Two-electron density-matrix bounds for chloroform (CHCl₃) with C–Cl at 2.6 Å, (8e, 8o)

The model geometry is C3v, with these bond lengths in Å: each C–Cl 1.77; C–H 1.09. Angle: Cl1–C–Cl2 110°. From there C–Cl1, C–Cl2 and C–Cl3 are set to 2.6 Å, the pieces moving rigidly. H is the Coulomb Hamiltonian of 8 electrons in the 8 natural orbitals of a ¹A′ CASSCF/6-31G solution, with 25 inner orbitals (15 a′, 10 a″) kept full. This finite model is defined by its integrals in double precision, and its lower bounds say nothing about the continuum.

Orbitals (Cs labels; main atomic weights):
1 (a′): σ(C–H); C 2s 44%, H 1s 37%
2 (a′): σ(C–Cl); Cl 3p 37%, C 2p 34%
3 (a′): σ(C–Cl1); Cl1 3p 44%, C 2p 34%
4 (a″): σ(C–Cl2, C–Cl3); Cl2/Cl3 3p 66%, C 2p 34%
5 (a′): σ*(C–Cl); Cl 3p 63%, C 2s 18%
6 (a′): σ*(C–Cl1); C 2p 65%, Cl1 3p 23%
7 (a″): σ*(C–Cl2, C–Cl3); C 2p 65%, Cl2/Cl3 3p 34%
8 (a′): σ*(C–H); H 1s 57%, C 2p 28%

The determinant Φ with occupations |22220000⟩ lies at −1416.4739 hartree. E is H's lowest singlet eigenvalue, in millihartree (mEh) from there, and −E will be called the correlation energy. How closely does each positivity condition bound E, and what does it forbid?

Energy bounds are rounded outwards (lower ones down, upper ones up). The gaps and percentages that follow come from the printed numbers, and are rounded down where marked ≥.

⟨H⟩ is linear in the one- and two-electron density matrices (the moments), so its minimum under conditions that every state obeys is a lower bound, here certified in interval arithmetic. The minimizing moments are called the optimum. With annihilators a, occupations n = a†a and their total N, ⟨B†B⟩ ≥ 0 for any linear combination B of monomials aa (D), a†a† (Q) or a†a (G). For aaa (T1) or a†aa (T2), the three-electron terms cancel in ⟨B†B + BB†⟩ ≥ 0. The moments are spin-invariant, and obey the sum rules ⟨X(N − 8)⟩ = ⟨XS_z⟩ = 0 for X = 1 or a†a. So the 8 electrons form 10 singlet and 18 triplet pairs, as do the 8 holes. The 616 distinct moments fill blocks of these sizes.
operators | A′ | A″
D, Q, spin 0 | 24 | 12
D, Q, spin 1 | 16 | 12
G, spin 0 | 40 | 24
G, spin 1 | 40 | 24
T1, spin 1/2 | 94 | 74
T1, spin 3/2 | 26 | 30
T2, spin 1/2 | 288 | 224
T2, spin 3/2 | 120 | 104

H couples Φ by V = 151 mEh to a function with occupations |21121100⟩ that lies Δ = 566 above it, so those two alone reach about Δ/2 − √(V² + Δ²/4) = −38. Full CI (924 ¹A′ functions) gives a state Ψ with the leading weights |22220000⟩ 0.622, |21121100⟩ 0.052, |21211010⟩ 0.052, |22020200⟩ 0.029, |22200020⟩ 0.029, |22202000⟩ 0.024 and occupations 1.976, 1.766, 1.693, 1.693, 0.378, 0.235, 0.235, 0.023. Ψ proves E ≤ −239.21 and is numerically exact, so a lower bound's gap to that is its own slack. Among cheaper upper bounds, CISD (87 functions) gives −188, CISDT (299 functions) gives −198 and CISDTQ (625 functions) gives −233.9.

In the ladder, Pauli caps each spin orbital at one electron. An eigenvalue is the least value of a condition's mean square over B with coefficients of norm 1, and the last column has those below −10⁻⁵ of the next two conditions, at each optimum.
conditions | E ≥ | gap | gap over −E | seconds | eigenvalues
D | −3153 | 2913.79 | 1218% | 0.2 | Q −2.7, G −9.4
D+Pauli | −2437 | 2197.79 | 919% | 0.1 | Q −0.98, G −4.0
DQ | −1300 | 1060.79 | 443% | 0.2 | G −3.0, T1 −0.50
DG | −290.9 | 51.69 | 22% | 0.2 | Q −0.11, T1 −0.12
DQG | −276.7 | 37.49 | 16% | 0.3 | T1 −0.042, T2 −0.065
DQG+T1 | −255.57 | 16.36 | 6.8% | 0.6 | T2 −0.011
DQG+T2 | −242.96 | 3.75 | 1.6% | 3.7 | T1 −0.00099
DQG+T1+T2 | −242.75 | 3.54 | 1.5% | 4.1 | –

D alone lets orbital 1 [σ(C–H)] hold 3.48 electrons, and Pauli closes 25% of the D gap.

The D+Pauli optimum violates Q, for example on orbital 1 [σ(C–H)]. For B = a†₁↑a†₁↓, B†B = (1−n₁↑)(1−n₁↓) = 1 − n₁↑ − n₁↓ + n₁↑n₁↓ has the mean 0.008 in Ψ, but −0.773 in that optimum. In all, Q closes 52% of the D+Pauli gap. Imposing this inequality alone gives E ≥ −2253, or 16% of the gain from Q.

The DQ optimum violates G, for example on orbitals 3 [σ(C–Cl1)] and 6 [σ*(C–Cl1)]. For B = a†₃↑a₆↑, B†B = (1−n₃↑)n₆↑ = n₆↑ − n₃↑n₆↑ has the mean 0.084 in Ψ, but −1.000 in that optimum. In all, G closes 96% of the DQ gap. Imposing this inequality alone gives E ≥ −1296, or 0.4% of the gain from G. All of G on these 2 orbitals gives E ≥ −1295, or 0.5% of that gain.

The DG optimum violates Q, for example on orbitals 3 [σ(C–Cl1)], 4 [σ(C–Cl2, C–Cl3)] and 5 [σ*(C–Cl)]. Take B₁ = a†₅↑a†₅↓, B₂ = a†₄↑a†₄↓ and B₃ = a†₃↑a†₃↓.
rounded mean of | Ψ | DG
B₁†B₁ = (1−n₅↑)(1−n₅↓) = 1 − n₅↑ − n₅↓ + n₅↑n₅↓ | 0.725 | 0.704
B₂†B₂ = (1−n₄↑)(1−n₄↓) = 1 − n₄↑ − n₄↓ + n₄↑n₄↓ | 0.093 | 0.069
B₃†B₃ = (1−n₃↑)(1−n₃↓) = 1 − n₃↑ − n₃↓ + n₃↑n₃↓ | 0.093 | 0.069
B₁†B₂ = a₅↓a₅↑a†₄↑a†₄↓ = a†₄↑a†₄↓a₅↓a₅↑ | −0.141 | −0.174
B₁†B₃ = a₅↓a₅↑a†₃↑a†₃↓ = a†₃↑a†₃↓a₅↓a₅↑ | −0.141 | −0.174
B₂†B₃ = a₄↓a₄↑a†₃↑a†₃↓ = a†₃↑a†₃↓a₄↓a₄↑ | 0.023 | −0.062
For B = B₁ + 2B₂ + 2B₃, the last column gives ⟨B†B⟩ = 0.704 + 4×0.069 + 4×0.069 − 4×0.174 − 4×0.174 − 8×0.062 = −0.632, against 0.525 in Ψ. In all, Q closes 27% of the DG gap. Imposing this 3×3 block alone gains next to nothing. All of Q on these 3 orbitals gains next to nothing.

The DQG optimum violates T1, for example on orbitals 3 [σ(C–Cl1)], 5 [σ*(C–Cl)] and 6 [σ*(C–Cl1)]. Take B₁ = a₆↑a₅↓a₅↑ and B₂ = a₆↑a₃↓a₃↑ (braces are anticommutators).
rounded mean of | Ψ | DQG
{B₁†, B₁} = n₅↑n₅↓n₆↑ + (1−n₅↑)(1−n₅↓)(1−n₆↑) = 1 − n₅↑ − n₅↓ − n₆↑ + n₅↑n₅↓ + n₅↑n₆↑ + n₅↓n₆↑ | 0.690 | 0.684
{B₂†, B₂} = n₃↑n₃↓n₆↑ + (1−n₃↑)(1−n₃↓)(1−n₆↑) | 0.045 | 0.027
{B₁†, B₂} = [n₆↑ + (1−n₆↑)]a†₅↑a†₅↓a₃↓a₃↑ = a†₅↑a†₅↓a₃↓a₃↑ | −0.141 | −0.166
In the last column the cross term's size exceeds the Cauchy–Schwarz limit √(0.684×0.027) = 0.136. For B = B₁ + 4B₂, ⟨B†B + BB†⟩ = 0.684 + 16×0.027 − 8×0.166 = −0.212, against 0.282 in Ψ. In all, T1 closes 56% of the DQG gap. Imposing this 2×2 block alone gains next to nothing. All of T1 on these 3 orbitals gives E ≥ −276.4, or 1.4% of the gain from T1.

The DQG optimum violates T2, for example on orbitals 1 [σ(C–H)], 5 [σ*(C–Cl)] and 8 [σ*(C–H)]. For B = a†₅↓a₈↑a₁↑, {B†, B} = n₁↑(1−n₅↓)n₈↑ + (1−n₁↑)n₅↓(1−n₈↑) = n₅↓ − n₁↑n₅↓ + n₁↑n₈↑ − n₅↓n₈↑ has the mean 0.002 in Ψ, but −0.005 in that optimum. In all, T2 closes 90% of the DQG gap. Imposing this inequality alone gains next to nothing. All of T2 on these 3 orbitals gives E ≥ −276.2, or 1.5% of the gain from T2.

The DQG+T1 optimum violates T2, for example on orbitals 1 [σ(C–H)], 2 [σ(C–Cl)], 5 [σ*(C–Cl)] and 8 [σ*(C–H)]. Take B₁ = a†₅↓a₂↑a₁↑, B₂ = a†₂↓a₈↑a₁↑ and B₃ = a†₁↓a₈↑a₁↑.
rounded mean of | Ψ | DQG+T1
{B₁†, B₁} = n₁↑n₂↑(1−n₅↓) + (1−n₁↑)(1−n₂↑)n₅↓ = n₅↓ + n₁↑n₂↑ − n₁↑n₅↓ − n₂↑n₅↓ | 0.7617 | 0.7520
{B₂†, B₂} = n₁↑(1−n₂↓)n₈↑ + (1−n₁↑)n₂↓(1−n₈↑) | 0.0039 | 0.0037
{B₃†, B₃} = n₁↑(1−n₁↓)n₈↑ + (1−n₁↑)n₁↓(1−n₈↑) | 0.0037 | 0.0029
{B₁†, B₂} = [n₁↑ + (1−n₁↑)]a†₂↑a†₂↓a₈↑a₅↓ = a†₂↑a†₂↓a₈↑a₅↓ | −0.0152 | −0.0286
{B₁†, B₃} = −[n₁↑ + (1−n₁↑)]a†₁↓a†₂↑a₈↑a₅↓ = −a†₁↓a†₂↑a₈↑a₅↓ | 0.0066 | 0.0147
{B₂†, B₃} = −[n₁↑n₈↑ − (1−n₁↑)(1−n₈↑)]a†₁↓a₂↓ = (1 − n₁↑ − n₈↑)a†₁↓a₂↓ | 0.0012 | 0.0032
For B = B₁ + 11B₂ − 11B₃, the last column gives ⟨B†B + BB†⟩ = 0.7520 + 121×0.0037 + 121×0.0029 − 22×0.0286 − 22×0.0147 − 242×0.0032 = −0.1764, against 0.9113 in Ψ. In all, T2 closes 78% of the DQG+T1 gap. Imposing this 3×3 block alone gives E ≥ −255.51, or 0.5% of the gain from T2. All of T2 on these 4 orbitals gives E ≥ −254.34, or 9.6% of that gain.

The optima's moments, here and above, are uncertified. In this selection, n with no arrow counts both spins, and S is an orbital's spin.
rounded mean of | Ψ | DQG+T1+T2 | DQG+T1 | DQG | DQ
n₁ | 1.976 | 1.973 | 1.966 | 1.950 | 1.000
n₂ | 1.766 | 1.764 | 1.752 | 1.755 | 1.000
n₃, n₄ | 1.693 | 1.685 | 1.677 | 1.682 | 1.000
n₅ | 0.378 | 0.384 | 0.408 | 0.400 | 1.000
n₆, n₇ | 0.235 | 0.242 | 0.247 | 0.246 | 1.000
n₈ | 0.023 | 0.024 | 0.027 | 0.039 | 1.000
a†₆↑a†₆↓a₃↓a₃↑ | −0.187 | −0.187 | −0.195 | −0.205 | −0.350
a†₅↑a†₅↓a₂↓a₂↑ | −0.160 | −0.161 | −0.167 | −0.169 | 0.121
a†₅↑a†₅↓a₃↓a₃↑ | −0.141 | −0.139 | −0.141 | −0.166 | 0.104
S₅·S₆ | −0.061 | −0.062 | −0.059 | −0.054 | −0.322
S₂·S₃ | −0.048 | −0.048 | −0.048 | −0.049 | −0.077

So −242.75 ≤ E ≤ −239.21. CISD provably holds at least 188/276.7 ≥ 67.9% of the correlation energy by DQG, and 188/242.75 ≥ 77.4% by DQG+T1+T2.